Certifying the spin gap of a C₁₄H₁₄ hydrocarbon with one hexagon in the Hubbard model

The molecule is C₁₄H₁₄, with the SMILES C=CC=C1C=CC(=C(C=C)C=C)C=C1. Its 14 carbons, numbered in that order, have one π orbital each, and the 14 bonds are 1–2–…–10, 11–12, 13–14, 4–14, 7–13 and 8–11. The Hamiltonian is H = −t Σ hᵢⱼ + U Σ nᵢ↑nᵢ↓, where hᵢⱼ = Σσ (c†ᵢσ cⱼσ + h.c.) hops along a bond. Here t = 1 and U = 1.5, so energies are in units of t.

For 14 π electrons in this finite lattice model, E(M) is the lowest energy with Sᶻ = M, that is, with total spin at least M. Is the ground state a singlet, and by what margin?

Bounds are rounded outwards (lower ones down, upper ones up). Gaps and percentages come from the rounded numbers.

The Hückel levels are ±2.282, ±1.916, ±1.447, ±1 (three times) and ±0.158, so 14 free electrons close a shell below a gap of 0.316. Atom by atom, the frontier orbitals are (0.44, 0.07, −0.43, −0.14, 0.20, 0.17, −0.18, −0.37, 0.06, 0.38, 0.06, 0.38, 0.17, 0.20) at −0.158 and (0.44, −0.07, −0.43, 0.14, 0.20, −0.17, −0.18, 0.37, 0.06, −0.38, 0.06, −0.38, −0.17, 0.20) at 0.158. Atoms 1, 3, 5, 7, 9, 11 and 14 form one sublattice, against seven in the other, so Lieb's theorem gives S = 0, but not the size of the gap.

Free electrons have −17.61 at M = 0 and −17.29 at M = 1. With the interaction, matrix-product states of bond dimension 200 give E(0) ≤ −13.006 and E(1) ≤ −12.827.

The trial states suggest Δ = E(1) − E(0) ≈ 0.179, but a positive lower bound on Δ needs a lower bound on E(1) above −13.006. We minimize ⟨H⟩ over moments for which ⟨A†B⟩ is a positive semidefinite matrix, and verify the dual solution in interval arithmetic. The sector enters as ⟨A†Z⟩ = 0 for Z = Σnᵢ − 14 and, for M = 1, the total Sᶻ − 1. Moments are averaged over particle–hole conjugation and the four permutations of the atoms that preserve H. Rung 0 draws A and B from 1, cᵢσ, nᵢ, nᵢ↑nᵢ↓, cᵢ↑cᵢ↓ and the spins Sᵢ, and each later rung adds a family, all together with adjoints, spin-rotated images and i ↔ j.

rung | added | moments | seconds | E(0) ≥ | E(1) ≥ | Δ ≥ | Δ ≤
0 | – | 241 and 424 | 0.3 | −17.608 | −17.292 | −4.286 | 4.781
1 | nᵢ↓cᵢ↑ on the 14 atoms | 312 and 573 | 0.5 | −13.493 | −13.163 | −0.157 | 0.666
2 | Sᶻᵢcⱼ↑ + S⁻ᵢcⱼ↓ on the 14 bonds | 553 and 1087 | 1.7 | −13.238 | −12.974 | 0.032 | 0.411
3 | Sᶻᵢcₖ↑ + S⁻ᵢcₖ↓ on the 17 pairs i, k two bonds apart | 1018 and 2055 | 8.6 | −13.135 | −12.931 | 0.075 | 0.308
4 | c†ⱼ↓cᵢ↑cᵢ↓ on the 14 bonds | 1535 and 3139 | 24 | −13.128 | −12.920 | 0.086 | 0.301
5 | nᵢcⱼ↑ on the 14 bonds | 2162 and 4465 | 55 | −13.082 | −12.875 | 0.131 | 0.255

Rung 2 is the first to prove Δ > 0, and the last bracket is 69% as wide as the expected gap. So the ground state is a singlet, and these bounds put every other spin at least 0.131 higher. The differences of each rung's two lower bounds, 0.330, 0.264, 0.204, 0.208 and 0.207 from rung 1 on, are only estimates. At rung 3, a rotation-invariant mixture with only ⟨S²⟩ ≥ 2 has 1018 moments and gives E(1) ≥ −13.135, a loss of 0.204.

Some uncertified moments at rung 5, beside the symmetry-averaged trial states', are:

moment | M = 0, optimum | M = 0, trial | M = 1, optimum | M = 1, trial
⟨Sᶻ₁⟩ | 0.000 | 0.000 | 0.236 | 0.242
⟨Sᶻ₂⟩ | 0.000 | 0.000 | −0.042 | −0.047
⟨Sᶻ₃⟩ | 0.000 | 0.000 | 0.209 | 0.217
⟨Sᶻ₄⟩ | 0.000 | 0.000 | 0.005 | 0.002
⟨Sᶻ₅⟩ | 0.000 | 0.000 | 0.044 | 0.041
⟨Sᶻ₆⟩ | 0.000 | 0.000 | 0.028 | 0.024
⟨Sᶻ₇⟩ | 0.000 | 0.000 | 0.022 | 0.019
⟨Sᶻ₈⟩ | 0.000 | 0.000 | 0.153 | 0.162
⟨h₁₂⟩ | 1.522 | 1.550 | 1.408 | 1.413
⟨h₂₃⟩ | 1.096 | 1.071 | 1.205 | 1.210
⟨h₃₄⟩ | 1.134 | 1.158 | 0.914 | 0.895
⟨h₄₅⟩ | 1.019 | 1.008 | 1.125 | 1.137
⟨h₅₆⟩ | 1.449 | 1.469 | 1.332 | 1.340
⟨h₆₇⟩ | 1.039 | 1.030 | 1.147 | 1.160
⟨h₇₈⟩ | 1.037 | 1.059 | 0.813 | 0.794
⟨h₈₉⟩ | 0.949 | 0.930 | 1.020 | 1.021

For other values of U the first rungs give these lower bounds on Δ.

U | E(0) ≤ | E(1) ≤ | difference | rung 1 | rung 2 | rung 3
1 | −14.393 | −14.184 | 0.209 | 0.040 | 0.131 | 0.155
2 | −11.755 | −11.600 | 0.155 | −0.364 | −0.070 | −0.005
4 | −8.047 | −7.927 | 0.120 | −0.961 | −0.383 | −0.204
8 | −4.581 | −4.494 | 0.087 | −1.088 | −0.482 | −0.204
16 | −2.384 | −2.336 | 0.048 | −0.729 | −0.319 | −0.096